A Landau-level droplet of seven spin-polarized fermions at L = 40 with dipolar repulsion: bounds from smaller clusters

Seven spin-polarized fermions in the plane are restricted to one Landau level, with orbitals of angular momentum 0, 1, 2, … and total angular momentum L = 40, which leaves 300 states. A pair of relative angular momentum m (odd) has the energy V_m = 2(2m − 3)!!/(2m)!!, which is 1/r³ in the lowest level, scaled. Bound the least interaction energy E.

Bounds are rounded outwards (lower ones down, upper ones up), the certificate's constant down, and the first term of each S(x) up. Gaps come from the printed numbers.

The energy is Σ V_m n_m, where n_m ≥ 0 is the mean number of pairs with that m, so conditions on the n_m bound it from below. The m of the 21 pairs sum to 7/2 times the part of L that isn't in the centre of mass, so Σ m n_m ≤ 7·40/2 = 140, a mean m ≤ 20/3. The optimum, on the convex hull of V_m, is n₅ = 3.5 and n₇ = 17.5, with V₅ = 7/128 and V₇ = 33/1024, so E ≥ 3.5·(7/128) + 17.5·(33/1024) → 0.75.

The guiding-centre structure factor at wave number √x is a mean square. Averaged over directions, that says S(x) = 3.5 exp(x/2) + Σ n_m L_m(x) ≥ 0, with Laguerre's L_m. With the first term rounded up, that optimum has S(0.5) ≈ 4.5 + 3.5·(−0.446) + 17.5·(−0.518) ≈ −6.1. Imposing it at 19 points up to x = 5 gives 1.54, at n₃ ≈ 9.82, n₅ ≈ 4.36 and n₁₃ ≈ 6.83 (rounded afterwards). The rounded certificate is V_m ≥ 0.2208 − 0.0169 m + 0.153 L_m(0.6) for m = 1, 3, …, 39, so E ≥ 21·0.2208 − 0.0169·140 − 0.153·4.73 ≥ 1.54.

Clusters give another bound. Let e_k(M) be the least energy of k particles with angular momentum M. Any k of the seven have the same energy per pair as the whole, and a mean internal M ≤ 40(k − 1)/6, so the lower convex hull of e_k over all M ≤ 40 bounds that energy. Only M near the mean are listed, but the hull also takes in the others, bounded by diagonalization or by the hull for k − 1.
k = 3, mean M ≤ 40/3: for M = 9 to 18, e₃ ≥ 0.252, 0.252, 0.2473, 0.1508, 0.1508, 0.1508, 0.1009, 0.1009, 0.1009, 0.0739. The hull rests on M = 12 and 15, so E ≥ (21/3)·[(5/9)·0.1508 + (4/9)·0.1009] ≥ 0.90.
k = 4, mean M ≤ 20: for M = 15 to 25, e₄ ≥ 0.914, 0.914, 0.914, 0.4062, 0.4062, 0.3938, 0.3708, 0.2854, 0.2854, 0.2782, 0.2782. The hull rests on M = 18 and 22, so E ≥ (21/6)·[(1/2)·0.4062 + (1/2)·0.2854] ≥ 1.21.
k = 5, mean M ≤ 80/3: for M = 22 to 31, e₅ ≥ 1.6426, 1.6426, 1.641, 1.074, 1.074, 1.0551, 1.0537, 1.0416, 0.5777, 0.5777. The hull rests on M = 25 and 30, so E ≥ (21/10)·[(2/3)·1.074 + (1/3)·0.5777] ≥ 1.90.
k = 6, mean M ≤ 100/3: for M = 29 to 38, e₆ ≥ 3.0272, 2.4471, 2.4471, 2.4471, 2.1144, 2.1144, 1.7007, 1.7007, 1.7007, 1.7007. The hull rests on M = 30 and 35, so E ≥ (21/15)·[(1/3)·2.4471 + (2/3)·1.7007] ≥ 2.72.

From above, the best single configuration, in the orbitals 0, 4, 5, 6, 7, 8, 10, has n₁, n₃, …, n₁₅ ≈ 3.64, 4.93, 3.21, 2.04, 2.07, 2.10, 1.68, 0.96 and, from all its unrounded n_m, E ≤ 4.62. Diagonalization gives 2.40, 6.40, 3.36, 1.90, 1.87, 1.87, 1.47, 0.96 and E ≤ 3.55, with one unit of L in the centre of mass.
bound | largest matrix | E ≥ | gap/3.55 | time
pairs | 1 | 0.75 | 79% | –
pairs and S(x) | 1 | 1.54 | 57% | 10 ms
k = 3 | 27 | 0.90 | 75% | 9 ms
k = 4 | 136 | 1.21 | 66% | 30 ms
k = 5 | 674 | 1.90 | 46% | 0.3 s
k = 6 | 612 | 2.72 | 23% | 0.2 s

For L = 37 to 42, the best of these methods, rerun at each L, put E in [3.25, 4.38], [3.07, 4.11], [2.90, 3.55], [2.72, 3.55], [2.55, 3.40], [2.38, 3.40].